The Ising ferromagnet in a field on a three-dimensional net with coordination 5, from its Lee–Yang zeros

The infinite net has sites A and B in each cell (r₁,r₂,r₃). The bonds are A–B, A–B(1,0,0), A–B(0,−1,0), A–B(0,0,−1), A–B(1,−1,0) and their translates, where a bare letter means cell 0. Relative to all spins up, each bond of unlike spins has weight u = e^(−2βJ) = 3/5, and each down spin z = e^(−2βh) = 1/2. Bound p = lim (ln Z)/N per site.

Bounds are rounded outwards (lower ones down, upper ones up), and the table's gaps come from the printed numbers.

By Lee and Yang all zeros lie at z = e^(iθ), so p is the mean of g(x) = ½ ln(1/4 + (1/2)x) over x = 2 − 2cos θ in [0, 4], and g's derivatives alternate in sign. The cluster expansion p = Σ bₖzᵏ gives cₖ = ⟨cos kθ⟩ = −k bₖ, and then ⟨x⟩ = 2 − 2c₁, ⟨x²⟩ = 6 − 8c₁ + 2c₂, and so on.

A cell has two sites of coordination 5, five bonds, no triangles and two four-rings. Expanding the density of down spins on Weitz's tree of self-avoiding walks gives:
b₁ = u⁵, so c₁ = −243/3125
b₂ = (5/2)u⁸ − 3u¹⁰, so c₂ ≈ −0.04770
b₃ = 10u¹¹ − 25u¹³ + (46/3)u¹⁵, so c₃ ≈ −0.03251
b₄ = u¹² + 46u¹⁴ − (741/4)u¹⁶ + 236u¹⁸ − 98u²⁰, so c₄ ≈ −0.02539
b₅ = 12u¹⁵ + 217u¹⁷ − 1318u¹⁹ + 2637u²¹ − 2258u²³ + (3551/5)u²⁵, so c₅ ≈ −0.02047
b₆ = 2u¹⁶ + 107u¹⁸ + 947u²⁰ − 9019u²² + (153761/6)u²⁴ − 34096u²⁶ + 22009u²⁸ − 5577u³⁰, so c₆ ≈ −0.01738
The next cₖ are about −0.0151, −0.0134, −0.0121.

For k = 0, 1, …, the moments mₖ = ⟨xᵏ⟩ begin 1, 6736/3125, then about 6.52668, 21.8254, 76.5073, 275.670. The means of (4 − x)xᵏ begin 5764/3125, then about 2.09540, 4.28130, 10.7944, 30.3590. These means, and the rules and series below, use the unrounded cₖ.

A Gauss, Radau or Lobatto rule replaces the spectrum by a few weighted nodes with the same moments up to order K, fixing none, one or both ends of x's range as nodes. The others are the roots of a polynomial that is orthogonal under the weight which vanishes at those ends. The rule integrates a Hermite interpolant of g, whose remainder has one sign, so rules with a node at 0 give lower bounds and the others upper bounds.
K = 1: Lobatto gives 0.4611 g(0) + 0.53888 g(4) ≈ −0.320 + 0.218, so p ≥ −0.102.
   Gauss gives g(2.156), so p ≤ 0.142.
K = 2: Radau gives 0.2881 g(0) + 0.7119 g(3.028) ≈ −0.200 + 0.202, so p ≥ 0.002.
   Radau gives 0.6440 g(1.136) + 0.3560 g(4) ≈ −0.0647 + 0.1443, so p ≤ 0.080.
K = 3: Lobatto gives 0.2047 g(0) + 0.5241 g(2.043) + 0.2712 g(4) ≈ −0.142 + 0.063 + 0.110, so p ≥ 0.031.
   Gauss, from the roots of x² − 4.12518x + 2.36522, gives 0.4662 g(0.6882) + 0.5338 g(3.437) ≈ −0.121 + 0.181, so p ≤ 0.060.
K = 4: Radau, from the roots of x² − 5.0512x + 5.1690, gives 0.15628 g(0) + 0.41066 g(1.4258) + 0.43306 g(3.625) ≈ −0.1083 − 0.0078 + 0.1568, so p ≥ 0.040.
   Radau, from the roots of x² − 3.1200x + 1.2233, gives 0.3609 g(0.4599) + 0.4231 g(2.660) + 0.2160 g(4) ≈ −0.1325 + 0.0968 + 0.0876, so p ≤ 0.052.

Gaps are relative to the last row's midpoint, p ≈ 0.0468.
K | p ≥ | p ≤ | gap/p
5 | 0.0442 | 0.0490 | 10%
6 | 0.0457 | 0.0478 | 4.5%
7 | 0.04633 | 0.04720 | 1.9%
8 | 0.04659 | 0.04698 | 0.83%
9 | 0.04670 | 0.04688 | 0.38%
These rules and 9 exact moments took 2 s. Up to K = 1 the lower rules don't beat the trivial p ≥ 0. The cluster expansion begins with about 0.03888 + 0.005963 + 0.001355 + 0.0003968 ≈ 0.04659. Over a range of z, until the bounds grow wide, K = 8 gives:
z | p ≥ | p ≤
1/10 | 0.008026 | 0.008027
1/4 | 0.021129 | 0.021131
1/2 | 0.04659 | 0.04698
3/4 | 0.072 | 0.087

The magnetization is M = ⟨(3/4)/(1/4 + (1/2)x)⟩. That function's derivatives have the opposite signs, so the K = 9 rules swap sides and give 0.8832 ≤ M ≤ 0.8867. Using only |cₖ| ≤ 1 beyond order 9 would leave a gap of 0.00036 in p, 2.0 times the one in the row K = 9.